The spin of six strongly repelling electrons on a seven-site cluster with 17 bonds

The seven sites have one orbital each, and the 17 bonds are 1–2–…–7, 1–5, 1–6, 1–7, 2–6, 2–7, 3–5, 3–6, 3–7, 4–6, 4–7 and 5–7. The Hamiltonian is H = −Σ tᵢⱼhᵢⱼ + U Σ nᵢ↑nᵢ↓, where hᵢⱼ = Σσ (c†ᵢσ cⱼσ + h.c.) hops along a bond. The hopping tᵢⱼ is 0.3 on 1–6, 1–7, 2–6 and 2–7, and 1 on the other bonds.

This finite Hubbard model holds six electrons, and E(S) is its lowest energy with total spin S. Which spin does the ground state have at large U, and from which U on can that be proved?

Each U that suffices for the proof is rounded up, as are bounds marked ≤. Ratios come from the printed numbers.

The one-electron levels are −4.31491, −0.85545, 0, 1 (twice), 1.17036 and 2. The fully polarized state fills the lowest six, for an energy of −2.0000 at any U. There is one hole, and the product of the matrix elements −t is negative around the loop through sites 1, 2 and 6, so Nagaoka's sign condition fails. Let T be the hopping, P project on states with no doubly occupied site, and Q = 1 − P. At U = ∞ only PTP is left.

S | multiplets in P | in Q | lowest of T | lowest of PTP
0 | 35 | 455 | −10.3407 | −2.5823
1 | 63 | 525 | −9.3407 | −2.5406
2 | 35 | 105 | −7.4853 | −2.4457
3 | 7 | 0 | −2.0000 | −2.0000

The singlet wins at U = ∞, and since that state feels no repulsion, its energy E* ≈ −2.5823 is an upper bound at every U. For another spin, let γ be the height of PTP above E*, and κ the depth of T below E*, so that Q(H − E*)Q ≥ U − κ. With B = QTP, the Schur complement shows that this spin lies above E* once U > κ + ‖B(PTP − E*)⁻¹B†‖, and more crudely once U > κ + ‖B‖²/γ. For S = 1 the crude value is about 6.7584 + 22.83/0.0417. Keeping all of QHQ gives the exact U at which the spin passes E*. Each value is rounded up and verified (0.1 s in all), and covers every larger U. S = 3 has no states in Q, and stays above E*.

S | κ | γ | ‖B‖² | U that suffices: crude | with the resolvent | with all of QHQ
1 | 6.7584 | 0.0417 | 22.83 | 555 | 405 | 398
2 | 4.9030 | 0.1366 | 16.48 | 126 | 113 | 108

So the ground state is a singlet for every U ≥ 398. The crude test asks for 1.39 times that, and the resolvent for 1.02 times. The singlet's own energy is lower at finite U, and an upper bound found at one U holds for all smaller U. Using it in place of E* extends the proof a step at a time.

from U | E(0) ≤ | first other spin to reach it | proved down to U
398 | −2.6266 | 1 | 194
194 | −2.6732 | 1 | 126
126 | −2.7222 | 1 | 92.7
92.7 | −2.7724 | 1 | 73.4
73.4 | −2.8225 | 1 | 60.9
60.9 | −2.8718 | 1 | 52.2
52.2 | −2.9202 | 1 | 45.9
45.9 | −2.9668 | 1 | 41

Together these prove S = 0 for all U ≥ 41, where we stop. Uncertified values of E(S) − E*, for the spins that depend on U, are:

U | S = 0 | S = 1 | S = 2
10 | −1.759 | −1.632 | −1.276
20 | −0.893 | −0.835 | −0.596
50 | −0.353 | −0.305 | −0.158
100 | −0.176 | −0.126 | −0.010
200 | −0.088 | −0.041 | 0.064
500 | −0.035 | 0.009 | 0.107
1000 | −0.018 | 0.025 | 0.122

Other electron numbers N < 7 go the same way.

N | E* | other S | κ | γ | ‖B‖² | U with the resolvent | with all of QHQ
2 | −6.9501 (S = 0) | 1 | −1.7797 | 1.7797 | 0.00 | 0 | 0
3 | −7.2566 (S = 1/2) | 3/2 | −2.0862 | 2.0862 | 0.00 | 0 | 0
4 | −6.6082 (S = 1) | 0 | 3.7325 | 0.1681 | 22.82 | 130 | 122
4 | the same | 2 | −2.4378 | 2.4378 | 0.00 | 0 | 0
5 | −4.6198 (S = 1/2) | 3/2 | 3.8655 | 0.0636 | 18.66 | 279 | 273
5 | the same | 5/2 | −1.4494 | 1.4494 | 0.00 | 0 | 0